Ground state of 15 particles with the inverse-cube repulsion 1/r³ on a prolate spheroid

15 identical classical particles lie on the spheroid ρ² + (z/2)² = 1 (ρ is the distance from the z axis). Each of the 105 pairs adds v = 1/r³, with r the straight-line distance. Enclose the lowest energy E₀ over all configurations.

Bounds are rounded outwards (lower ones down, upper ones up). Gaps come from the printed bounds, and shares of the gap are rounded so that they add up.

The tangent in r² at r = 2.93 gives v ≥ 0.099388 − 0.0069463r² (rounded outwards). All points lie in a ball of squared radius 4, so Σ_pairs r² ≤ 900, and E₀ ≥ 4.1. A regular 15-gon at ρ = 1 has the distances 0.416, 0.813, 1.176, 1.486, 1.732, 1.902, 1.989. Unrounded, they give v = 13.9, 1.86, 0.616, 0.305, 0.192, 0.145, 0.127, so E₀ ≤ 258.

The best of 600 numerical descents (point group C2), with its particles grouped by place on the meridian, and with distances and energies from the unrounded positions:
particles | ρ | z | azimuths φ (°) | nearest r | Σv within
1 | 0.107 | 1.989 | 197 | 1.11 | 0
4 | 0.76 to 0.87 | 0.98 to 1.29 | 42 133 218 305 | 1.11 to 1.16 | 2.9704
5 | 0.99 to 1 | −0.23 to 0.23 | 0 73 145 218 289 | 1.182 | 3.6933
4 | 0.76 to 0.87 | −1.29 to −0.98 | 0 85 176 273 | 1.11 to 1.16 | 2.9704
1 | 0.107 | −1.989 | 20 | 1.11 | 0
Pairs between rows add 2.4717 (1 with 2), 0.4577 (1 with 3), 0.1179 (1 with 4), 0.0158 (1 with 5), 5.4333 (2 with 3), 0.9915 (2 with 4), 0.1179 (2 with 5), 5.4333 (3 with 4), 0.4577 (3 with 5), 2.4717 (4 with 5). The total, verified and rounded up, gives E₀ ≤ 27.603.

Let K(x, x′) = Σ_m K_m(s, s′) cos m(φ − φ′), s being the place on the meridian. If each K_m is a positive semidefinite form in a few functions of s, then Σ_ij K, with i = j included, is a sum of squares. Subtracting it and sharing the one-body terms among the pairs gives E₀ ≥ 105 min [v − 2K(x, x′) + W(x) + W(x′)] with W = −K(x, x)/14. With functions adapted to the trial configuration above, a semidefinite program picks K at sampled positions, and the minimum is then bounded rigorously on small cells that cover all positions. Its dual, the relaxed optimum, is a pair distribution that no configuration need have. The table gives its (uncertified) particle count and mean z in zones cut midway between the rows above. Gaps are relative to 15a|v′(a)| = 28.8, with a = 1.16 the median nearest distance.
functions for m = 0, 1, … | relaxed optimum | lower bound | gap | seconds
5 2 | 1.63 at 1.78, 3.18 at 1.08, 5.54 at −0.01, 3.05 at −1.13, 1.6 at −1.78 | 19.01 | 30% | 4.2
6 4 2 | 1.35 at 1.98, 2.47 at 1.12, 7.09 at 0.02, 2.73 at −1.07, 1.36 at −1.98 | 23.93 | 13% | 4.4
8 6 5 3 1 | 1.07 at 2, 3.95 at 1.12, 4.97 at ≈0, 3.94 at −1.13, 1.07 at −2 | 27.099 | 1.8% | 5.0
11 9 8 6 4 3 1 | 0.98 at 1.99, 4.05 at 1.13, 4.95 at ≈0, 4.04 at −1.13, 0.98 at −1.99 | 27.408 | 0.68% | 7.4
13 12 12 10 9 7 6 4 2 | 1 at 1.99, 4.02 at 1.13, 4.96 at ≈0, 4.01 at −1.13, 1.01 at −1.98 | 27.446 | 0.55% | 15

Of the best kernel's gap of 0.157 (with shares from unrounded values), 31% is the trial's Σ_ij K, led by m = 4 (9%), m = 1 (8%), m = 5 (4%) and m = 6 (4%). Passing from sampled positions to whole cells loses 39%, and the rest is pairs above the minimum.

The number n of particles with |z| < 2 cos(5π/32) ≈ 1.764 is 13 in the trial and 12.99 in the best kernel's relaxed optimum. Once n is fixed, pairs with two, one or no particles there can have separate minima. For n = 13 a new kernel gives 78 × 0.261402 + 26 × 0.261634 + 1 × 0.26206 ≥ 27.453. One more kernel is made for n = 0 to 12 together and one for n = 14 to 15 together (53 s in all), and each n takes the best bound from any kernel, the earlier ones included:
n | E, at least
0 to 10 | 27.959
11 | 27.778
12 | 27.583
13 | 27.453
14 | 27.542
15 | 27.615
Bounds above 27.603 rule out all but n = 12 to 14 for a ground state. In all, 27.453 ≤ E₀ ≤ 27.603, a gap of 0.52% against the tangent's 82%.